The best order of 5 unequal ions in a linear harmonic trap

5 classical particles move on the x axis: 3 of kind A (charge q = 1, trap energy 0.5x²), 1 of kind B (charge q = 2, trap energy x²) and 1 of kind C (charge q = 9, trap energy 4.5x²). A pair at distance r adds qq′/r. Find the order in the ground state, and enclose its energy E₀.

Bounds, including the cost of other orders, are rounded outwards (lower ones down, upper ones up), and the closest rival's energy down and its slack up. Percentages come from the printed bounds.

Clusters first. Write each trap energy as kx²/2. The k total 14, so Lagrange's identity bounds the trap energy below by Σ_pairs kk′r²/28, and each pair can be minimized alone.
pair | number | energy | best r | minimum
AA | 3 | (1/28)r² + 1/r | 2.41 | 0.6224
AB | 3 | (1/14)r² + 2/r | 2.41 | 1.2447
AC | 3 | (9/28)r² + 9/r | 2.41 | 5.6013
BC | 1 | (9/14)r² + 18/r | 2.41 | 11.2027
So E₀ ≥ 33.60. The sum of a triple's three such pair energies has the minimum (certified as below) AAA 2.083 (×1), ABA 3.393 (×3), ACA 12.198 (×3), ACB 18.761 (×3). Each pair lies in 3 triples, and dividing the total by 3 gives E₀ ≥ 35.04. The 5 clusters of 4, divided by 3, give 36.89.

In a fixed order each pair energy is convex in x′ − x, so it lies above its tangent at trial positions, a constant force qq′/r². The particles then decouple. With G the net force on one from the others, minimizing kx²/2 − Gx gives E ≥ E_trial − Σ (kx − G)²/(2k) for that whole order. Take AACBA at −2.8, −1.9, −0.2, 1.7, 2.8. For each later particle, a row gives the distance, the pair energy and the force on that particle.
A₁ | 0.9, 1.1111, 1.235 | 2.6, 3.4615, 1.331 | 4.5, 0.4444, 0.099 | 5.6, 0.1786, 0.032
A₂ | 1.7, 5.2941, 3.114 | 3.6, 0.5556, 0.154 | 4.7, 0.2128, 0.045
C₃ | 1.9, 9.4737, 4.986 | 3, 3, 1
B₄ | 1.1, 1.8182, 1.653
particle | G | kx | slack
A₁ | −2.697 | −2.8 | 0.0053
A₂ | −2.078 | −1.9 | 0.016
C₃ | −1.541 | −1.8 | 0.0037
B₄ | 3.586 | 3.4 | 0.0086
A₅ | 2.73 | 2.8 | 0.0025
The rows' pair energies sum to 5.1956 + 6.0625 + 12.4737 + 1.8182, and the trap adds 12.7150. The minimum for AACBA is therefore in [38.228, 38.265].

trial for AACBA | lower | upper | gap/E₀
equal spacing 1.4 from −2.9, matched to the equilibrium | 25 | 41 | 42%
equilibrium rounded to 0.1 | 38.228 | 38.265 | 0.097%
equilibrium rounded to 0.01 | 38.2562 | 38.2581 | 0.0050%
equilibrium rounded to 0.001 | 38.2577799 | 38.2577852 | 1.4×10⁻⁵%
Measured from the final upper bound, the cluster bounds leave 12%, 8.4% and 3.6%.

The closest rival, AACAB, taken at −2.78, −1.91, −0.18, 1.45, 2.44, has the unbalanced forces −0.002, 0.03, −0.051, 0.041, −0.038, so it can't go below its energy less its slack, 38.441 − 0.002 = 38.439. Certifying all 10 orders (up to reflection) at their equilibria, in interval arithmetic, took 0.01 s.
rank | order | spacings | E, at least
1 | AACBA | 0.87, 1.73, 1.91, 1.08 | 38.2577841
2 | AACAB | 0.87, 1.72, 1.63, 0.98 | 38.440
3 | AAACB | 0.81, 0.73, 1.60, 2.06 | 38.589
4 | AABCA | 0.81, 0.91, 1.81, 1.97 | 38.808
5 | ABACA | 1.03, 0.89, 1.56, 1.97 | 38.846
6 | ACAAB | 1.97, 1.53, 0.68, 0.91 | 39.132
7 | AABAC | 0.79, 0.87, 0.83, 1.51 | 40.22
8 | AAABC | 0.78, 0.67, 0.82, 1.76 | 40.27
9 | ABAAC | 1.01, 0.82, 0.64, 1.49 | 40.37
10 | BAAAC | 0.88, 0.63, 0.63, 1.48 | 40.70
The first equilibrium's energy is at most 38.2577842. So 38.2577841 ≤ E₀ ≤ 38.2577842, and the ground state is AACBA. Any inequivalent order costs at least 0.18 more, about 0.47% of E₀.